An interlayer exciton in a magnetic field

The carriers' planes are d = 5 apart, so v = 1/√(r² + 25). In excitonic units the relative motion in the continuum plane has H = −½∇² + V, with V = −v + 0.0003125r² for equal masses and zero pseudomomentum in a field B = 0.05. Enclose E, the lowest level with angular momentum m = 0.

Bounds are rounded outwards (lower ones down, upper ones up), and coefficients so as to lower each tangent and raise the parabola. Gaps and percentages come from the printed numbers.

Near 0, v ≈ 0.2 − 0.004r², and far out v ≈ 1/r − 12.5/r³. Since V ≥ −1/r, the Coulomb level with no nodes, n = 1/2, gives E ≥ −1²/(2·0.5²) = −2. V is convex in 1/r, so it lies above its tangent at r = 2.5, −0.1373 − 0.09921/r. Hence E ≥ −0.1373 − 0.09921²/(2·0.5²) ≥ −0.157. V is concave in r², so it lies below the parabola −0.1875 + 0.002274r² that touches at r = 3.9. Its frequency is ω = √0.004548, so E ≤ −0.1875 + ω ≤ −0.12.

The positive function ψ = (r + 12)^(12) exp(−r) has
  Hψ/ψ = V − 0.5 + 12.5/(r + 12) − 66/(r + 12)².
Interval arithmetic shows that this exceeds −0.1291 everywhere, so by Barta's theorem E does too.
Some values, each from the unrounded v:
r | r·v | V | tangent | parabola | Hψ/ψ
0.1 | 0.0200 | −0.200 | −1.13 | −0.187 | −0.118
0.4 | 0.0797 | −0.199 | −0.385 | −0.187 | −0.120
0.9 | 0.177 | −0.197 | −0.248 | −0.186 | −0.124
2 | 0.371 | −0.184 | −0.187 | −0.178 | −0.128
3 | 0.514 | −0.169 | −0.170 | −0.167 | −0.129
4 | 0.625 | −0.151 | −0.162 | −0.151 | −0.128
5 | 0.707 | −0.134 | −0.157 | −0.131 | −0.127
9 | 0.874 | −0.0718 | −0.148 | −0.00331 | −0.126
20 | 0.970 | 0.0765 | −0.142 | 0.722 | −0.0973

Temple's E ≥ ⟨H⟩ − variance/(ρ − ⟨H⟩) needs a floor ρ under all but one level of m = 0. The tangent at r = 5, with n = 3/2, gives −0.0473 − 0.4317²/(2·1.5²) ≥ −0.0888. Counting nodes in a staircase below V gives ρ = −0.0335. The trial φ = (1 + 0.39r)exp(−0.39r) has Hφ = (0.1521 − 0.0296595r)exp(−0.39r) + Vφ, so ⟨H⟩ ≈ 0.0254 − 0.1578 + 0.0068 = −0.1256, the first term being kinetic, with variance 2.95e-4. Subtracting 2.95e-4/0.0921 gives E ≥ −0.1289.

Lehmann's and Ritz's bounds from (1 + αr)exp(−αr), with a geometric sequence of α chosen afresh in each row. The moments (uncertified) are Ritz's, and the variance is that of the mixture with the highest Temple bound. Gaps are relative to the last ⟨v⟩.
functions | first α | ratio | ⟨r⟩ | ⟨v⟩ | variance | lower | upper | gap/⟨v⟩ | seconds, given the α
1 | 0.39 | – | 3.99 | 0.158 | 2.9e-4 | −0.1289 | −0.1256 | 0.020 | 0.02
2 | 0.54 | 1.2 | 3.64 | 0.162 | 4.1e-5 | −0.12743 | −0.12707 | 0.0022 | 0.03
3 | 0.54 | 1.3 | 3.67 | 0.162 | 5.7e-6 | −0.127159 | −0.127111 | 3.0e-4 | 0.03
5 | 0.4 | 1.3 | 3.65 | 0.162 | 2.7e-6 | −0.1271464 | −0.1271443 | 1.3e-5 | 0.04
8 | 0.3 | 1.2 | 3.65 | 0.162 | 1.4e-9 | −0.127145524 | −0.127145511 | 8.0e-8 | 0.06

So −0.127145524 ≤ E ≤ −0.127145511. Half of the variance comes from r < 3.9 with one function, and from r < 11 with 8. Relative to ⟨v⟩, the earlier lower bounds fall short of the best upper one by 1160% (Coulomb), 18% (tangent) and 1.2% (Barta).

Some low levels:
m, level | tangent | parabola | lower | upper
0, 1 | −0.157 | −0.12 | −0.12715 | −0.12714
1, 1 | −0.0888 | −0.0614 | −0.07003 | −0.07002
0, 2 | −0.0888 | −0.0164 | −0.03204 | −0.03203
2, 1 | −0.0379 | −0.0164 | −0.02394 | −0.02392
1, 2 | −0.0379 | 0.0213 | 0.00503 | 0.00504
0, 3 | −0.0379 | 0.0548 | 0.03571 | 0.03573
So 2p lies at least 0.0379 below 2s.